Is there a gap in a four-state chain with the moves 01 ↔ 10 and 13 ↔ 22?

Each site of an infinite chain has the states |0⟩, |1⟩, |2⟩, |3⟩, and H = Σhᵢ, where hᵢ acts on 2 consecutive sites as P₁ + P₂ + P₃, with orthogonal projectors on
P₁: |01⟩ + 2|10⟩
P₂: |13⟩ − |22⟩
P₃: |33⟩
Bound Δ, the infimum of the positive spectrum over all finite defects and domain walls between zero-energy states.

All bounds are rounded outwards (lower ones down, upper ones up). The percentage width comes from the printed bounds, as does the percentage after “at least”, which is rounded down.

The moves conserve the counts 2N(1) + N(2) and N(1) − N(3). Up to period 3, the repeating patterns on which no term acts are 0, 1, 02, 03, 12, 23, 002, 003, 023, 032, 112 and 123.

Upper bounds. H maps a finite defect in such patterns only to other shapes and positions of it, and any positive level among these is at least Δ (z is the Bloch phase per step, tried at ±1). A search of hundreds of defects for low levels gave these examples:
- …111 3 000… and …111 22 000… form a closed class, which stays in place. On it 2H = [[1,−1], [−1,1]]. Here there is 1 zero mode, and the next level is 1.
- …000 1 000… only hops, in steps of 1. On it 5H = 5 + 2z + 2z⁻¹. At z = −1 this is 1/5.
- …111 3232…, …111 22 2323… and …111 213 3232… form a closed class, which stays in place. On it 2H = [[1,−1,0], [−1,2,−1], [0,−1,3]]. Here the lowest level is (2 − √3)/2 ≤ 0.1340.
- …000 1 3232… reaches more than 1000 shapes. Keeping 3, 10, 40, 200, 1000 of them, always adding the narrowest neighbour (widths up to 2, 8, 38, 198, 998), and minimizing ⟨H²⟩/⟨H⟩, which ignores zero modes, gives Δ ≤ 0.582, 0.10478, 0.104480, 0.104480, 0.104480.

On 3 sites, h₁+h₂ splits the strings on which it acts into connected classes:
001 010 100 (and 1 more with this spectrum): [[1,2,0], [2,5,2], [0,2,4]]/5, eigenvalues 0, 3/5, 7/5
012 102 (and 6 more with this spectrum): [[1,2], [2,4]]/5, eigenvalues 0, 1
013 022 103: [[7,−5,4], [−5,5,0], [4,0,8]]/10, characteristic polynomial x(10x² − 20x + 9), eigenvalues 0, (10 − √10)/10, (10 + √10)/10
033 (and 4 more with this spectrum): 1
132 213 222: [[1,0,−1], [0,1,−1], [−1,−1,2]]/2, eigenvalues 0, 1/2, 3/2
133 223: [[3,−1], [−1,1]]/2, characteristic polynomial 2x² − 4x + 1, eigenvalues (2 − √2)/2, (2 + √2)/2
333: 2

A short certificate, checked exactly, is M = 0.6{h₁,h₂} + 0.4{h₂,h₃} + {h₁,h₃} + ΣᵢΣ_P aᵢ(P) Pᵢ ≥ 0, where h = ΣP:
projector | a₁, a₂, a₃ | 1 − Σa
P₁ | 0.48, 0.3, 0.15 | 0.07
P₂ | 0.37, 0.45, 0.11 | 0.07
P₃ | 0.01, 0.5, 0.42 | 0.07
The anticommutators have total weight 1 at each distance up to 2, as in H², and farther terms commute and have products ≥ 0. So the translates of M add up to at most H² − 0.07H, and Δ ≥ 0.07.

Lower bounds. Let εₘ be the least nonzero level of m consecutive terms with open ends. Terms more than 1 apart commute, so their products are ≥ 0, and ‖h‖ ≤ 1. Squaring the block and adding its translates, as Knabe did, then gives Δ ≥ (mεₘ − 1)/(m − 1), which no length below makes positive. More flexibly, a semidefinite program makes Σᵢⱼhᵢhⱼ/(m − |i − j|) − γΣhᵢ/m + Y⊗1 − 1⊗Y ≥ 0 on the block, where Y acts on the excited states of m − 1 terms, within each class of strings that they connect. Over all translates Y cancels and only distant products are missing, so H² ≥ γH and Δ ≥ γ.
m | largest matrix | εₘ ≥ | in the class of | unknowns in Y | γ | seconds
2 | 3 | 0.2928 | 133 | 3 | none | 0.02
3 | 6 | 0.1339 | 1323 | 28 | 0.104479 | 0.2
4 | 10 | 0.1131 | 01323 | – | not run | 0.1
5 | 20 | 0.1074 | 001323 | – | not run | 0.3

What mattered at m = 3. Each version of that inequality is limited by a worst block state (uncertified), whose products at distance 0, 1, … add up to about the best γ, in units of its energy. With Y = 0 it has 17, 50, 33% of its energy on successive terms, whereas Y forces equal shares.
version | % of its energy in the leading parts of h | products by distance | γ
Y = 0 | P₂: 67, P₃: 33 | 1.000, −1.299, ≈0 | none
no products beyond distance 1 | P₂: 100 | 1.000, −1.000 | none
full | P₂: 64, P₃: 28, P₁: 8 | 1.000, −0.896, ≈0 | 0.104479

So 0.104479 ≤ Δ ≤ 0.104480, a width of under 0.001% of the upper bound. The level ε₅ exceeds Δ by at least 2.7%.